When does a Dirac level dive? Critical couplings of the well 1/r^(1/4) in two dimensions

In the continuum in two dimensions (ħ = c = 1, unit mass), the radial Dirac equations are G′ + κG/r = (1 + E − V)F and F′ − κF/r = (1 − E + V)G. Here V = −ζf, with f = 1/r^(1/4). For κ = −1/2, 1/2 and −3/2, bound the ζ at which the lowest level reaches the lower continuum, E = −1. Errors are relative to that ζ.

Bounds are rounded outwards (lower ones down, upper ones up). Errors come from the printed numbers.

At E = −1, eliminating F leaves the form ∫[(G′ + κG/r)²/(ζf) + (2 − ζf)G²] dr, which is positive until the level dives. Completing the square with any y(r) gives ζ ≥ inf L, where L = (2 + y′ − 2κy/r)/((1 + y²)f). Setting the form to zero for a trial G, with averages in G², gives ζ ≤ (1 + √(1 + PK))/P, with P = ⟨f⟩ and K = ⟨(G′/G + κ/r)²/f⟩. From a simple start, and with coefficients from convex optimization, each step adds the term that does best and can be rounded and proved in interval arithmetic, with near ties going to the shorter formula. A few of the others, picked by rank, are compared with it, using unrounded and uncertified optima. The tables give L at a few radii, the lower bound's error, and the time to round and prove it. Errors are measured from the middle of a validated node count's interval.

Take κ = −1/2.
1. With y = 0.4, L = (2 + 0.4/r)/(1.16f) ≥ 2.02, tightest at r ≈ 0.60.
2. Adding ln(1 + 10r) removes 91% of the error. That gain would be 93% as large with 1/(2 + r) and 54% with r/(0.04 + r²). With y = 0.023 + 0.155 ln(1 + 10r), y′ + y/r = 0.023/r + 0.155(ln(1 + 10r)/r + 10/(1 + 10r)) and L ≥ 2.193, tightest at r ≈ 0.91.
3. Adding e^(−0.5r) removes 92% of the error. That gain would be 99% as large with r e^(−0.2r) and 62% with r/(0.1 + r). With y = 0.184 + 0.1252 ln(1 + 10r) − 0.148e^(−0.5r), y′ + y/r = 0.184/r + 0.1252(ln(1 + 10r)/r + 10/(1 + 10r)) + 0.074(r − 2)e^(−0.5r)/r and L ≥ 2.2088, tightest at r ≈ 0.070, 0.50 and 1.7.
A node count gives 2.21026 < ζ < 2.21027.
step | L(0.07) | L(0.35) | L(0.87) | L(1.7) | L(3) | error | time
1 | 3.42 | 2.08 | 2.05 | 2.20 | 2.42 | 8.6% | 10 ms
2 | 2.246 | 2.220 | 2.194 | 2.208 | 2.248 | 0.78% | 80 ms
3 | 2.2089 | 2.2093 | 2.2093 | 2.2089 | 2.2146 | 0.066% | 0.2 s
G = √r e^(−0.86r) has P ≈ 1.052512 and K = ⟨0.86²/f⟩ ≈ 0.7317216, so ζ ≤ 2.2142 (0.18%).

Take κ = 1/2.
1. With y = −0.4, L = (2 + 0.4/r)/(1.16f) ≥ 2.02, tightest at r ≈ 0.60.
2. Adding 1/√r removes 98% of the error. That gain would be 94% as large with r/(0.5 + r). With y = 0.88 − 1.234/√r, y′ − y/r = −0.88/r + 1.851/r^(3/2) and L ≥ 2.633, tightest at r ≈ 0.49 and 2.1.
3. Adding r/√(1 + r²) removes 48% of the error. That gain would be 98% as large with r/(4 + r²). With y = 1.1 − 1.35/√r − 0.153r/√(1 + r²), y′ − y/r = −1.1/r + 2.025/r^(3/2) + 0.153r²/(1 + r²)^(3/2) and L ≥ 2.6383, tightest at r ≈ 0.63 and 2.8.
A node count gives 2.64394 < ζ < 2.64395.
step | L(0.1) | L(0.69) | L(1.5) | L(2.7) | L(5) | error | time
1 | 2.91 | 2.03 | 2.16 | 2.37 | 2.68 | 24% | 9 ms
2 | 2.871 | 2.637 | 2.636 | 2.637 | 2.686 | 0.41% | 50 ms
3 | 2.778 | 2.6384 | 2.6423 | 2.6384 | 2.6572 | 0.21% | 0.2 s
G = r^(3/2) e^(−r) has P ≈ 0.876642 and K = ⟨(2/r − 1)²/f⟩ ≈ 0.843570, so ζ ≤ 2.6453 (0.051%).

Take κ = −3/2.
1. With y = 0.4, L = (2 + 1.2/r)/(1.16f) ≥ 2.662, tightest at r ≈ 1.8.
2. Adding 1/(2 + r) removes 94% of the error. That gain would be 99% as large with e^(−0.5r). With y = 0.66 − 1.142/(2 + r), y′ + 3y/r = 1.98/r − 2.284(3 + r)/(r(2 + r)²) and L ≥ 2.7454, tightest at r ≈ 2.3.
3. Adding r/√(4 + r²) removes 86% of the error. That gain would be 73% as large with ln(1 + r). With y = 0.94 − 1.733/(2 + r) − 0.18504r/√(4 + r²), y′ + 3y/r = 2.82/r − 3.466(3 + r)/(r(2 + r)²) − 0.18504(16 + 3r²)/(4 + r²)^(3/2) and L ≥ 2.74987, tightest at r ≈ 1.3 and 3.2.
A node count gives 2.750573 < ζ < 2.750574.
step | L(0.5) | L(1.1) | L(2) | L(3.2) | L(5) | error | time
1 | 3.190 | 2.729 | 2.665 | 2.738 | 2.888 | 3.2% | 10 ms
2 | 2.7472 | 2.7505 | 2.7462 | 2.7503 | 2.7840 | 0.19% | 60 ms
3 | 2.75054 | 2.75001 | 2.75024 | 2.74988 | 2.75647 | 0.026% | 0.2 s
G = r^(3/2) e^(−0.87r) has P ≈ 0.846646 and K = ⟨0.87²/f⟩ ≈ 0.910012, so ζ ≤ 2.7528 (0.081%).

The local and trial bounds alone prove that κ = −1/2 dives before κ = 1/2, and prove that κ = 1/2 dives before κ = −3/2.